Ground-state bootstrap of three coupled Kerr oscillators with two-photon driving

Bosonic modes a, b and c have, with no cut-off on the number of quanta,
  H = a†²a² + 2a†a − 3(a†² + a²) + b†²b² + 2b†b − 3(b†² + b²) + c†²c² + 2c†c − 3(c†² + c²) − 0.25(a†b† + ab) − 0.25(b†c† + bc) − 0.25(a†c† + ac).
Bound its lowest eigenvalue E₀ on both sides.

Bounds, including derived ones, are rounded outwards (lower ones down, upper ones up). Widths and growth factors come from the printed numbers.

Means are taken in a ground state, averaged over (a, b, c) → (−a, −b, −c), (b, c) → (c, b), (a, b) → (b, a) and complex conjugation, so they are real. The equations of motion are
  [a, H] = 2a†a² − 6a† + 2a − 0.25b† − 0.25c†
  [b, H] = 2b†b² − 0.25a† − 6b† + 2b − 0.25c†
  [c, H] = 2c†c² − 0.25a† − 0.25b† − 6c† + 2c
Stationarity, ⟨[O, H]⟩ = 0, gives
  O = a²: 4⟨a†a³⟩ + 6⟨a²⟩ − 12⟨a†a⟩ − 0.5⟨b†a⟩ − 0.5⟨c†a⟩ − 6 = 0
  O = ab: 2⟨a†a²b⟩ + 2⟨b†ab²⟩ − 0.25⟨a†a⟩ + 4⟨ab⟩ − 12⟨b†a⟩ − 0.25⟨c†a⟩ − 0.25⟨b†b⟩ − 0.25⟨c†b⟩ − 0.25 = 0
  O = b²: 4⟨b†b³⟩ − 0.5⟨b†a⟩ + 6⟨b²⟩ − 12⟨b†b⟩ − 0.5⟨c†b⟩ − 6 = 0
  O = c²: 4⟨c†c³⟩ − 0.5⟨c†a⟩ − 0.5⟨c†b⟩ + 6⟨c²⟩ − 12⟨c†c⟩ − 6 = 0
  O = bc: 2⟨b†b²c⟩ + 2⟨c†bc²⟩ − 0.25⟨b†a⟩ − 0.25⟨c†a⟩ − 0.25⟨b†b⟩ + 4⟨bc⟩ − 12⟨c†b⟩ − 0.25⟨c†c⟩ − 0.25 = 0
No operator lowers the ground energy, so ⟨O†[H, O]⟩ ≥ 0:
  O = a: −2⟨a†²a²⟩ + 6⟨a²⟩ − 2⟨a†a⟩ + 0.25⟨ab⟩ + 0.25⟨ac⟩ ≥ 0
  O = a†: 2⟨a†²a²⟩ − 6⟨a²⟩ + 6⟨a†a⟩ − 0.25⟨ab⟩ − 0.25⟨ac⟩ + 2 ≥ 0
  O = a†a: 12⟨a²⟩ + 0.25⟨ab⟩ + 0.25⟨ac⟩ ≥ 0
  O = a†b: 2⟨a†²b†a²b⟩ − 2⟨a†b†²ab²⟩ + 0.25⟨a†a²b⟩ − 6⟨b†a²b⟩ + 6⟨a†ab²⟩ + 4⟨a†b†ab⟩ + 0.25⟨a†abc⟩ − 0.25⟨b†ab²⟩ − 0.25⟨b†abc⟩ − 2⟨b†²b²⟩ + 0.5⟨ab⟩ + 6⟨b²⟩ + 0.25⟨bc⟩ ≥ 0

By themselves, squares O†O with O above degree 2 add nothing, since their leading terms can't cancel. They count in the rows that impose both ⟨O†O⟩ ≥ 0 and ⟨O†[H, O]⟩ ≥ 0. The table has the least and greatest ⟨H⟩ that the constraints allow, for all O up to a degree, from exactly checked semidefinite duals. The width between them is relative to 0.220, the best upper bound's gain over the best coherent state, whose energy is about −15.188.

constraints | free moments | lower | upper | width | seconds
squares only | 20 | −16.585 | none | — | 0.05
both, degree 2 | 33 | −16.585 | −8.576 | 36 | 0.2
both, degree 3 | 105 | −15.434 | −11.758 | 17 | 3
both, degree 4 | 254 | −15.40852 | −15.280 | 0.58 | 100

A trial state with 18 oscillator states a mode gives E₀ ≤ −15.40828. With constraints left out at degree 3, each bound's distance from the opposite end of the best interval, [−15.40852, −15.40828], grows by the factor in brackets:

restriction | lower | upper
O above degree 2 only annihilates | −16.221 (×32) | −10.872 (×1.2)
O above degree 2 has at most one creation operator | −15.478 (×2.7) | −11.193 (×1.2)
no O above degree 2 mixes modes | −15.528 (×4.7) | −11.457 (×1.1)
⟨O†[H, O]⟩ ≥ 0 only to degree 2, stationarity kept | −15.434 (×1.0) | −11.349 (×1.1)
⟨O†O⟩ only to degree 2 | −15.612 (×7.9) | −11.064 (×1.2)

With ⟨H⟩ at most the trial state's energy, the constraints bound other means, beside uncertified values.

mean of | certified at degree 3 | an optimum with squares only
a†a | [2.099, 2.150] | 1.92
a†²a² | [4.93, 5.05] | 5.08
a†² + a² | [4.411, 4.469] | 4.51
a†b + b†a | [4.10, 4.28] | 3.57
a†b† + ab | [4.13, 4.31] | 3.71
a†b†ab | [4.51, 4.69] | 4.79

The best coherent state, rounded to a = −1.5, b = −1.5 and c = −1.5, gives E₀ ≤ −15.187. The ratio ⟨a†²a²⟩/⟨a†a⟩² is in [1.066, 1.147], so the quanta are bunched. The variance of i(a† − a) is in [0.72, 0.89], below the vacuum's 1.